A lower bound on the ⁴S° energy of K¹⁴⁺, starting from three moments of the distance between electrons

In K¹⁴⁺, N = 5 electrons move around a fixed nucleus of charge Z = 19. In atomic units their nonrelativistic Hamiltonian is H = Σ h_i + Σ 1/r_ij, with h = −½∇² − Z/r and the second sum over the 10 pairs. We bound E, the lowest energy with total spin S = 3/2, orbital angular momentum L = 0 and odd parity, in the continuum and not just in a basis set. H conserves those and the z components of S and L, so we fix them all. States and levels of H always mean those of this sector. Working is shown rounded, but the final bounds have been verified in interval arithmetic from the exact integrals. Bounds on E are rounded outwards, and the windows between them come from the printed numbers. Some other working uses unrounded values, so its last digits may not match, and a number printed as zero may only be small.

Shells and pairs
The levels of h are −Z²/2n², which is −180.5 for the K shell (1s) and −45.125 for the L shell (2s and 2p). Call everything orthogonal to them external, or X. There h ≥ −Z²/18 = −20.06. The lowest occupation of the shells is K²L³, with a one-electron energy of −(11/8)Z² = −496.375. Its only ⁴S° term comes from the configuration 1s² 2p³.

The mean of any function of r₁₂ in a pair state is a combination of the direct and exchange radial integrals F^k and G^k of its k-th Legendre component. For Z = 1 these are:
integral | r₁₂ | 1/r₁₂ | 1/r₁₂²
F⁰(1s,1s) | 35/16 | 5/8 | 2/3
F⁰(1s,2s) | 1007/162 | 17/81 | 0.09007
G⁰(1s,2s) | −896/19683 | 16/729 | 512/10935
F⁰(1s,2p) | 2549/486 | 59/243 | 0.08833
G¹(1s,2p) | −896/2187 | 112/2187 | 256/3645
F⁰(2s,2s) | 2167/256 | 77/512 | 4/105
F⁰(2s,2p) | 2001/256 | 83/512 | 17/420
G¹(2s,2p) | −837/256 | 45/512 | 3/56
F⁰(2p,2p) | 1815/256 | 93/512 | 11/210
F²(2p,2p) | −165/256 | 45/512 | 2/21

They scale as 1/Z, Z and Z². Here are the pair states at Z = 19, with the mean number of pairs that the ⁴S° term has in each.
pair | number | integrals | ⟨r₁₂⟩ | ⟨1/r₁₂⟩ | ⟨1/r₁₂²⟩
1s² ¹S | 1 | F⁰ | 0.1151 | 11.88 | 240.7
1s2s ¹S | 0 | F⁰ + G⁰ | 0.3248 | 4.405 | 49.42
1s2s ³S | 0 | F⁰ − G⁰ | 0.3296 | 3.571 | 15.61
1s2p ¹P° | 3/2 | F⁰ + (1/3)G¹ | 0.2689 | 4.938 | 40.34
1s2p ³P° | 9/2 | F⁰ − (1/3)G¹ | 0.2832 | 4.289 | 23.44
2s² ¹S | 0 | F⁰ | 0.4455 | 2.857 | 13.75
2s2p ¹P° | 0 | F⁰ + (1/3)G¹ | 0.3540 | 3.637 | 21.06
2s2p ³P° | 0 | F⁰ − (1/3)G¹ | 0.4688 | 2.523 | 8.165
2p² ¹S | 0 | F⁰ + (2/5)F² | 0.3596 | 4.119 | 32.66
2p² ³P | 3 | F⁰ − (1/5)F² | 0.3799 | 3.117 | 12.03
2p² ¹D | 0 | F⁰ + (1/25)F² | 0.3718 | 3.518 | 20.28
The pairs 2s² ¹S and 2p² ¹S have the same symmetry. The element between them, −G¹(2s,2p)/√3, is 0.09935 for r₁₂ and −0.9641 for 1/r₁₂.

The upper bound
Summed over the pairs, the repulsion is 11.88 + (3/2)·4.938 + (9/2)·4.289 + 3·3.117 = 47.93, so the hydrogenic state has the energy −448.44. With Z − q in place of Z in its orbitals, it has −(11/8)(Z² − q²) + 2.523(Z − q). That is least at q = 0.917, and gives E ≤ −449.59. Hydrogenic orbitals with the separate charges 18.6 for 1s and 16.7 for 2p give E ≤ −450.59.

A first lower bound
Bazley's inequality says that 1/r₁₂ ≥ Π(Π r₁₂ Π)⁻¹Π for any projector Π on pair states. For each pair we may choose Π according to where the other electrons are, since that commutes with everything that acts on the pair. Take Π to project on the KK, KL or LL pair states, whichever makes the number of K electrons 2. The resulting Hamiltonian conserves the occupation of the shells. With two K electrons, each pair within the K and L shells keeps a repulsion of 1/⟨r₁₂⟩. The exception is 2s² ¹S with 2p² ¹S, whose 2 × 2 matrix has to be inverted. That gives them 2.392 and 2.964, with −0.6609 between them. All other pairs keep nothing.

In K²L³ the repulsion kept is 8.686 + (3/2)·3.719 + (9/2)·3.531 + 3·2.632 = 38.05, which gives an energy of −458.33. In K²L²X, the K and L electrons must have spin 1. Of such terms, 1s² 2s 2p ³P° keeps the least repulsion, 8.686 + (1/2)·3.079 + (3/2)·3.034 + (1/2)·3.719 + (3/2)·3.531 + 2.133 = 24.07. In the same way, each other occupation that occurs in the sector has a floor under its energy.
occupation | one-electron energy ≥ | lowest term | repulsion kept | floor
K²L²X | −471.31 | 1s² 2s 2p ³P° | 24.07 | −447.24
K²LX² | −446.24 | 1s² 2s ²S | 14.78 | −431.46
KL⁴ | −361.00 | – | 0 | −361.00
KL³X | −335.93 | – | 0 | −335.93
KL²X² | −310.86 | – | 0 | −310.86
L⁵ | −225.62 | – | 0 | −225.62
L⁴X | −200.56 | – | 0 | −200.56
L³X² | −175.49 | – | 0 | −175.49
Of the remaining occupations that symmetry doesn't rule out, K²X³ has the lowest floor, −412.48.
Every floor is higher, so E ≥ −458.33.

Spending the spare energy
The other occupations have energy to spare, and we can trade it for more repulsion in the lowest one. Write V = 1/r₁₂, W = Π(Π r₁₂ Π)⁻¹Π and Q = 1 − Π. Bazley's inequality loses Δ = ΠVΠ − W. For any operator Y, expanding (1 − r₁₂Y)†V(1 − r₁₂Y) ≥ 0 gives V ≥ Y + Y† − Y†r₁₂Y. With Y = (1 − τ)W + τVΠ, that is V ≥ ΠVΠ − (1 − τ)²Δ + τ(QVΠ + ΠVQ). The last term takes the pair out of Π, and we remove it by completing a square with any κ > 0:
V ≥ ΠVΠ − (1 − τ)²Δ − τ²σ²/κ − κQ, where σ² = ΠV²Π − (ΠVΠ)².
The best τ is Δκ/(Δκ + σ²), which recovers τΔ. In return, a pair that is outside Π now attracts with strength κ. We use this only where the other electrons' shells are those of K²L³ less a pair in Π, with its own κ and τ for KK, KL and LL pairs, and keep Bazley's inequality elsewhere.

For example, 1s2p ³P° has Δ = 4.289 − 1/0.2832 = 0.758 and σ² = 23.44 − 4.289² = 5.04. For small κ a class of pairs recovers about κΔ²/σ². Q can be divided as well. Let a pair with both electrons external pay κ′ in place of κ. If σ′² is the share of σ² that comes from such states, then σ²/κ becomes (σ² − σ′²)/κ + σ′²/κ′. Finding σ′² takes further exact integrals, beyond the three moments. Summed over the pairs:
pairs | Δ | σ² | σ′² | Δ²/σ²
KK | 3.19 | 99.7 | 69.2 | 0.10
KL | 5.24 | 46.6 | 17.3 | 0.59
LL | 1.46 | 6.95 | 3.91 | 0.30

Each other occupation pays for every pair whose removal leaves the same shells as removing a pair from K²L³. Its spare energy, the height of its floor above −458.33, has to cover both that payment and the gain in the bound.
occupation | spare energy | payment
K²L²X | 11.09 | 2κ_KL + 2κ_LL
K²LX² | 26.87 | κ′_LL
KL⁴ | 97.33 | 4κ_KK + 6κ_KL
KL³X | 122.4 | κ_KK + 3κ_KL
KL²X² | 147.5 | κ′_KL
L⁵ | 232.7 | 10κ_KK
L⁴X | 257.8 | 4κ_KK
L³X² | 282.8 | κ′_KK

The occupation with the least to spare for each payment is K²L²X. A unit of its spare energy buys at first 0.59/2 = 0.29 from KL pairs or 0.30/2 = 0.15 from LL pairs, if κ′ = κ. It pays nothing for KK pairs, so only the other occupations limit κ_KK. We optimize the prices in several forms, to two digits, and note which occupation has the least left over.
form | κ_KK | κ_KL | κ_LL | κ′_KK | κ′_KL | κ′_LL | least left over | gain
all equal | 2.3 | 2.3 | 2.3 | 2.3 | 2.3 | 2.3 | K²L²X | 1.77
only KK pairs | 23 | 0 | 0 | 23 | 0 | 0 | L⁵ | 1.35
only KK and KL pairs | 17 | 4.1 | 0 | 17 | 4.1 | 0 | K²L²X | 2.78
only KK and LL pairs | 23 | 0 | 4.5 | 23 | 0 | 4.5 | K²L²X | 2.06
κ′ = κ in each class | 18 | 3.5 | 0.6 | 18 | 3.5 | 0.6 | K²L²X | 2.81
all free | 19 | 2.7 | 0.73 | 270 | 140 | 22 | K²L²X | 4.07

The proof
KK pairs: σ²/κ is 30.5/19 + 69.2/270 = 1.86, so take τ = 0.63 ≈ 3.19/(3.19 + 1.86). The loss is 0.37²·3.19 + 0.63²·1.86 = 1.18.
KL pairs: σ²/κ is 29.3/2.7 + 17.3/140 = 11.0, so take τ = 0.32 ≈ 5.24/(5.24 + 11.0). The loss is 0.68²·5.24 + 0.32²·11.0 = 3.55.
LL pairs: σ²/κ is 3.04/0.73 + 3.91/22 = 4.35, so take τ = 0.25 ≈ 1.46/(1.46 + 4.35). The loss is 0.75²·1.46 + 0.25²·4.35 = 1.09.
So K²L³ keeps a repulsion of 47.93 − 5.81 = 42.12, for an energy of −454.25. After paying, the lowest other floors are −447.24 − 2·2.7 − 2·0.73 = −454.10 for K²L²X, −431.46 − 22 = −453.46 for K²LX² and −361.00 − 4·19 − 6·2.7 = −453.20 for KL⁴.

Result
−454.26 ≤ E ≤ −450.59. The window of 3.67 is 7.7% of the hydrogenic state's repulsion, where Bazley's inequality alone left 7.74.